Ground-state bootstrap of coupled anharmonic modes

On the whole of ℝ², with ħ = 1, H = ½(p_x² + p_y²) + V and
  V = 0.5x² + 0.1x⁴ − 0.5y² + y⁴ + 2x²y² + xy.
Bound the ground energy E₀ on both sides.

Bounds, including derived ones, are rounded outwards (lower ones down, upper ones up). Widths, growth factors and percentages come from the printed numbers, and keep two significant digits.

The ground state is invariant under (x, y) → (−x, −y). The partial derivatives of V are
  V_x = 0.4x³ + 4xy² + x + y
  V_y = 4x²y + 4y³ + x − y
Stationarity, ⟨[H, O]⟩ = 0, gives
  O = xp_x: ⟨p_x²⟩ = 0.4⟨x⁴⟩ + 4⟨x²y²⟩ + ⟨x²⟩ + ⟨xy⟩
  O = yp_y: ⟨p_y²⟩ = 4⟨x²y²⟩ + 4⟨y⁴⟩ + ⟨xy⟩ − ⟨y²⟩
  O = xp_y − yp_x: 3.6⟨x³y⟩ + ⟨x²⟩ − 2⟨xy⟩ − ⟨y²⟩ = 0
So E₀ = ⟨ε⟩, with ε = 0.3x⁴ + 6x²y² + 3y⁴ + x² + 2xy − y².

Every state has ⟨O†O⟩ ≥ 0, and the ground state also has ⟨O†[H, O]⟩ ≥ 0, as O cannot lower its energy. For O = ∂_x + W, with a polynomial W, these are ⟨P⟩ ≥ 0 and ⟨N⟩ ≥ 0, where
  P = xV_x + W² − W_x, N = ½V_xx − 2WV_x + 0.5|∇W|², and likewise in the other variables.

From below:
  O = ∂_x + 1.3x + 0.3y: P₁ = 0.4x⁴ + 4x²y² + 2.69x² + 1.78xy + 0.09y² − 1.3
  O = ∂_y + 0.3x + 1.1y: P₂ = 4x²y² + 4y⁴ + 0.09x² + 1.66xy + 0.21y² − 1.1
  ε − 0.5P₁ − 0.5P₂ = 0.1x⁴ + 2x²y² + y⁴ − 0.39x² + 0.28xy − 1.15y² + 1.2
This equals 0.79 + vᵀGv, where the positive pivots of G's Gaussian elimination show that it is a sum of squares:
  v = (y², xy, x², 1), G = [1, 0, 0.3, −0.575; 0, 1.4, 0, 0.14; 0.3, 0, 0.1, −0.195; −0.575, 0.14, −0.195, 0.41], pivots ≈ 1.0, 1.4, 0.010, 0.015
Hence E₀ ≥ 0.79.

From above:
  O = ∂_x + 2.1x + 0.1y: N₃ = −1.68x⁴ − 0.08x³y − 16.8x²y² − 0.8xy³ − 3.6x² − 4.4xy + 1.8y² + 2.71
  O = ∂_y + 0.1x + 3y: N₄ = −0.8x³y − 24x²y² − 0.8xy³ − 24y⁴ + 1.8x² − 5.8xy + 12y² + 4.005
  −ε − 0.23N₃ − 0.16N₄ = 0.0864x⁴ + 0.1464x³y + 1.704x²y² + 0.312xy³ + 0.84y⁴ − 0.46x² − 0.06xy − 1.334y² − 1.2641
This equals −1.92 + vᵀGv:
  v = (y², xy, x², 1), G = [0.84, 0.156, 0.25, −0.667; 0.156, 1.204, 0.0732, −0.03; 0.25, 0.0732, 0.0864, −0.23; −0.667, −0.03, −0.23, 0.6559], pivots ≈ 0.84, 1.2, 0.011, 0.019
Hence E₀ ≤ 1.92.

Give weight 1 to x and y and weight 2 to each momentum. Both conditions, for all O up to a total weight, and stationarity, for products of two such O, form a semidefinite program in the moments. Its least and greatest ⟨H⟩ bound E₀, and its duals are checked exactly. The width between the bounds is relative to the zero-point energy, E₀ − min V ≈ 1.38.

constraints | free moments | lower | upper | width | seconds
⟨V⟩ with position moments only | 8 | −0.1279 | none | — | 0.02
weight 2, without ⟨O†[H, O]⟩ ≥ 0 | 7 | 0.84 | none | — | 0.02
weight 2 (8 operators) | 7 | 0.84 | 1.81 | 0.70 | 0.04
weight 3 (16 operators) | 15 | 1.2498 | 1.309 | 0.043 | 0.06
weight 4 (30 operators) | 24 | 1.254555 | 1.2557 | 8.3×10⁻⁴ | 0.1
weight 5 (50 operators) | 39 | 1.25458146 | 1.2545840 | 1.8×10⁻⁶ | 0.4
weight 6 (80 operators) | 55 | 1.25458155 | 1.25458158 | 2.2×10⁻⁸ | 2

Trial states give E₀ ≤ 1.289 (Hartree product) and E₀ ≤ 1.25458156 (44 oscillator states a variable). The bootstrap's upper bound passes the first at weight 4.

With constraints left out at weight 4, each bound's distance from the opposite end of the best interval, [1.25458155, 1.25458156], grows by the factor in brackets:

restriction | lower | upper
momenta appear in no product | 1.2447 (×370) | 1.77 (×460)
⟨O†O⟩ only without momenta | 1.05 (×7700) | 1.38 (×110)
⟨O†[H, O]⟩ ≥ 0 only to weight 3, stationarity kept | 1.2498 (×180) | 1.309 (×49)
⟨O†O⟩ only to weight 3 | 1.2507 (×150) | 1.275 (×18)
no O of weight 4 acts on y | 1.2518 (×100) | 1.307 (×47)

The same constraints bound other means. The further columns are uncertified.

mean of | certified at weight 4 | a loose optimum at weight 2, without ⟨O†[H, O]⟩ ≥ 0 | Hartree product state
x² | [0.33512, 0.33591] | 0.4110 | 0.32
y² | [0.2876, 0.2890] | 0.47 | 0.28
xy | [−0.0446, −0.0435] | −0.11 | 0 within 10⁻⁴
x⁴ | [0.3313, 0.3327] | 0.7394 | 0.30
p_x² | [0.77082, 0.77129] | 0.65 | 0.79

The loose optimum has ⟨x⁴⟩/⟨x²⟩² = 4.38, while the true ratio is in [2.936, 2.963]. The variance of x is at least 0.335, so the dipole sum rule makes its polarizability at least 4 × 0.335² ≥ 0.448. A Gaussian with variances 0.32 and 0.27 gives E₀ ≤ 1.3009, above the best upper bound by 3.4% of the zero-point energy.